Weighted clusters for the spin-1/2 Heisenberg model on the simplex-decorated NbO net, J = (1, 1, 1)

Spins 1/2 sit on the infinite NbO net with every site replaced by a fully connected group of sites, one for each of its bonds. Its 3D cell has twelve sites (A1 to A12), and A7(−1,−1,0) is A7 shifted by (−1,−1,0) cells. Each cell's 24 bonds form three symmetry classes:
class 1, J₁ = 1: A1–A3, A1–A4, A2–A3, A2–A4, A5–A6, A5–A8, A6–A7, A7–A8, A9–A10, A9–A12, A10–A11, A11–A12 (making squares)
class 2, J₂ = 1: A1–A2, A3–A4, A5–A7, A6–A8, A9–A11, A10–A12 (making dimers)
class 3, J₃ = 1: A1–A7(−1,−1,0), A2–A5, A3–A9, A4–A11(−1,0,−1), A6–A10(0,1,0), A8–A12(0,0,−1) (making dimers)
H = Σ J Sᵢ·Sⱼ counts each bond once, with ħ = 1. Bound the ground-state energy per site, e.

Bounds are rounded outwards (lower ones down, upper ones up). Unless stated otherwise, gaps and percentages come from the printed numbers.

Let c₁, c₂, c₃ be the means of ⟨S·S⟩ over each class. Then e = c₁ + 0.5 c₂ + 0.5 c₃. Adding angular momenta shows 2c₁ + c₂ + c₃ ≥ −3/2 on a four-arm star (A1, A2, A3, A4, A7(−1,−1,0)). Multiplying by 0.5 gives e ≥ −0.7500.

Any state bounds e from above. These repeat a unit along the given cell vectors, perhaps with commuting or disjoint gates on top, so that interval arithmetic can evaluate them on the infinite lattice.
optimized unit | repeated by | e ≤
twelve unentangled spins | (1,0,0) (0,1,0) (0,0,1) | −0.25 + 10⁻⁶
twelve spins with 24 commuting gates exp(−iθSᶻSᶻ), one a bond, in local axes | (1,0,0) (0,1,0) (0,0,1) | −0.4203
one 16-site and one 8-site cluster | (1,1,2) (1,0,0) (0,1,0) | −0.4032
one 12-site cluster joined by three 4-site gates | (1,0,0) (0,1,0) (0,0,1) | −0.4512

For Anderson's cluster bound, spread one cell's total couplings, 12 for c₁, 6 for c₂ and 6 for c₃, over the matching terms in a cluster, to make an operator W. Averaged over its symmetry copies, ⟨W⟩ = 12e in the ground state, so e ≥ λ/12 for its lowest eigenvalue λ. The weights can be tuned, and other terms added with weights that cancel over equivalent places, since neither changes that average. These are six of 50 clusters tried with tuned weights, each the best trade-off of bound and simplicity in its size range, except IV, picked as a weaker contrast:
I, A1 with its four neighbours: A1, A7(−1,−1,0), A2, A3, A4
II, a tetrahedron with its four neighbours: A1, A2, A3, A4, A5, A9, A7(−1,−1,0), A11(−1,0,−1)
III, A1 with its four neighbours and six further sites: A1, A7(−1,−1,0), A2, A5(−1,−1,0), A5, A3, A4, A6(−1,−1,0), A8(−1,−1,0), A9, A11(−1,0,−1)
IV, a class-3 bond with its six neighbours and four further sites: A1, A7(−1,−1,0), A2, A5(−1,−1,0), A3, A4, A6(−1,−1,0), A8(−1,−1,0), A9, A10(−1,0,0), A11(−1,0,−1), A12(−1,−1,−1)
V, a triangle with its four neighbours and six further sites: A1, A2, A4, A3, A11(−1,0,−1), A5, A7(−1,−1,0), A7, A5(−1,−1,0), A6, A8, A6(−1,−1,0), A8(−1,−1,0)
VI, a class-1 bond with its four neighbours and ten further sites: A1, A3, A2, A4, A9, A7(−1,−1,0), A5, A11(−1,0,−1), A11, A5(−1,−1,0), A2(−1,−1,0), A4(1,0,1), A10, A12, A6(−1,−1,0), A8(−1,−1,0)

The table has certified lower bounds on e, with the number of free weights in brackets. The gap is from a row's best bound to the best trial state's energy, relative to that energy's magnitude, 0.4512.
cluster | sites | bonds by class | equal weights | tuned weights | added pair terms | added four-site terms | gap | seconds
I | 5 | 4+2+1 | −0.5916 | −0.5350 (2) | none free | none free | 19% | <0.1
II | 8 | 4+2+4 | −0.5350 | none free | none free | none free | 19% | 0.1
III | 11 | 8+4+4 | −0.5581 | −0.5093 (8) | −0.5033 (18) | −0.4971 (132) | 10% | 8
IV | 12 | 8+4+5 | −0.5406 | −0.5146 (3) | −0.5143 (6) | −0.5135 (27) | 14% | 1
V | 13 | 12+6+3 | −0.5649 | −0.5057 (7) | −0.5034 (15) | not run | 12% | 1
VI | 16 | 12+6+6 | −0.5556 | −0.5009 (8) | −0.4987 (28) | not run | 11% | 32
On III, tuned weights close 46% of the gap from −0.5581, added pair terms 5.6% and added four-site terms 5.8%. The 11 sites of III beat the 12 of IV by 0.0164.

Number the sites of VI from 1 to 16. Each row's terms share its weight evenly.
for | terms | equal weight | mean in a ground state of that W | tuned weight
c₁ | 1–2 | 1 | −0.137 | 2.35
c₁ | 1–4, 2–3 | 2 | −0.121 | 3.63
c₁ | 3–4 | 1 | −0.112 | 1.22
c₁ | 5–13, 5–14, 6–15, 6–16 | 4 | 0.000 | 3.78
c₁ | 9–13, 9–14, 10–15, 10–16 | 4 | 0.000 | 1.02
c₂ | 1–3, 2–4 | 2 | −0.121 | 3.62
c₂ | 5–9, 6–10 | 2 | −0.276 | 1.87
c₂ | 13–14, 15–16 | 2 | −0.750 | 0.51
c₃ | 1–6, 2–5 | 2 | −0.601 | 5.02
c₃ | 3–7, 4–8 | 2 | −0.672 | 0.95
c₃ | 9–12, 10–11 | 2 | −0.668 | 0.03
Equal weights let c₂ be −0.750 on 13–14 but −0.121 on the equivalent 1–3. Tuning gives these two terms the weights 0.26 and 1.8, and both means become −0.141 in a mixture of the tuned W's lowest states. For total Sᶻ = 0, 1, 2, 3, 4, W's lowest levels are −6.0103, −6.0102, −6.0102, −5.9908, −5.9726, and no other sector goes below the least of them. With these rounded weights, interval Cholesky factorization proves W ≥ −6.0104, so e ≥ −0.5009.

That optimum still tells apart operators that the lattice makes equivalent. Added terms equalize the sets (a), (b) and (c) in turn, each the best of up to four tried, using eight of the 20 further free weights.
set | added terms | mean just before its turn | weight
(a) | S·S on 5–11, 6–12 | 0.028 | 0.026
(a) | S·S on 7–12, 8–11 | −0.123 | −0.026
(b) | S·S on 5–6 | −0.093 | 0.48
(b) | S·S on 5–7, 6–8 | −0.098 | 0.096
(b) | S·S on 7–8 | −0.156 | −0.576
(c) | S·S on 1–5, 2–6 | 0.092 | 0.781
(c) | S·S on 1–8, 2–7 | 0.096 | 0.104
(c) | S·S on 1–15, 1–16, 2–13, 2–14 | 0.085 | −0.329
(c) | S·S on 3–5, 4–6 | 0.084 | −0.041
(c) | S·S on 3–8, 4–7 | 0.081 | −0.505
(c) | S·S on 11–15, 11–16, 12–13, 12–14 | 0.086 | −0.01
The eleven earlier weights are now 2.299, 3.483, 1.504, 3.588, 1.126, 3.497, 1.999, 0.504, 4.771, 1.156, 0.073. With this rounding, W ≥ −5.9865, so e ≥ −0.4989, a gain of 0.002. With unrounded weights, the three steps bring 11%, 70% and 20% of the gain (101% in all, owing to rounding). The table's −0.4987 comes from a separate certificate, with all 28 free weights tuned to seven decimals.

The best lower bound is the table's entry for III with added four-site terms, whose certificate isn't printed. So −0.4971 ≤ e ≤ −0.4512, which is 0.2012 to 0.2471 below the unentangled state's −0.25. Diagonalizing 12 sites with periods (1,0,0) (0,1,0) (0,0,1) gives an uncertified −0.5135, which the lower bound rules out for the infinite lattice.
uncertified mean | optimum of cluster III | best trial state | difference × coefficient in e
c₁ | −0.1467 | −0.2348 | −0.0881
c₂ | −0.1466 | 0.0876 | 0.1171
c₃ | −0.5542 | −0.5205 | 0.0169
The last column adds up to 0.0459, which is cluster III's gap.

Retuning cluster V, without added terms, at other values of J₃ gives these bounds, beside its uncertified means:
J₃ | e ≥ | c₁ | c₂ | c₃
0.25 | −0.3798 | −0.27 | −0.20 | −0.08
0.5 | −0.3995 | −0.27 | −0.14 | −0.25
0.75 | −0.4428 | −0.22 | −0.12 | −0.44
1.25 | −0.5791 | −0.15 | −0.10 | −0.61
1.5 | −0.6580 | −0.13 | −0.09 | −0.65
2 | −0.8252 | −0.10 | −0.08 | −0.69
Used as a trial state at another J₃, the original ground state has energy e + (0.5 c₃)(J₃ − 1), which can't be below that row's bound. Since e ≤ −0.4512, J₃ = 0.5 gives c₃ ≤ (−0.3995 + 0.4512)/(−0.25) ≤ −0.206.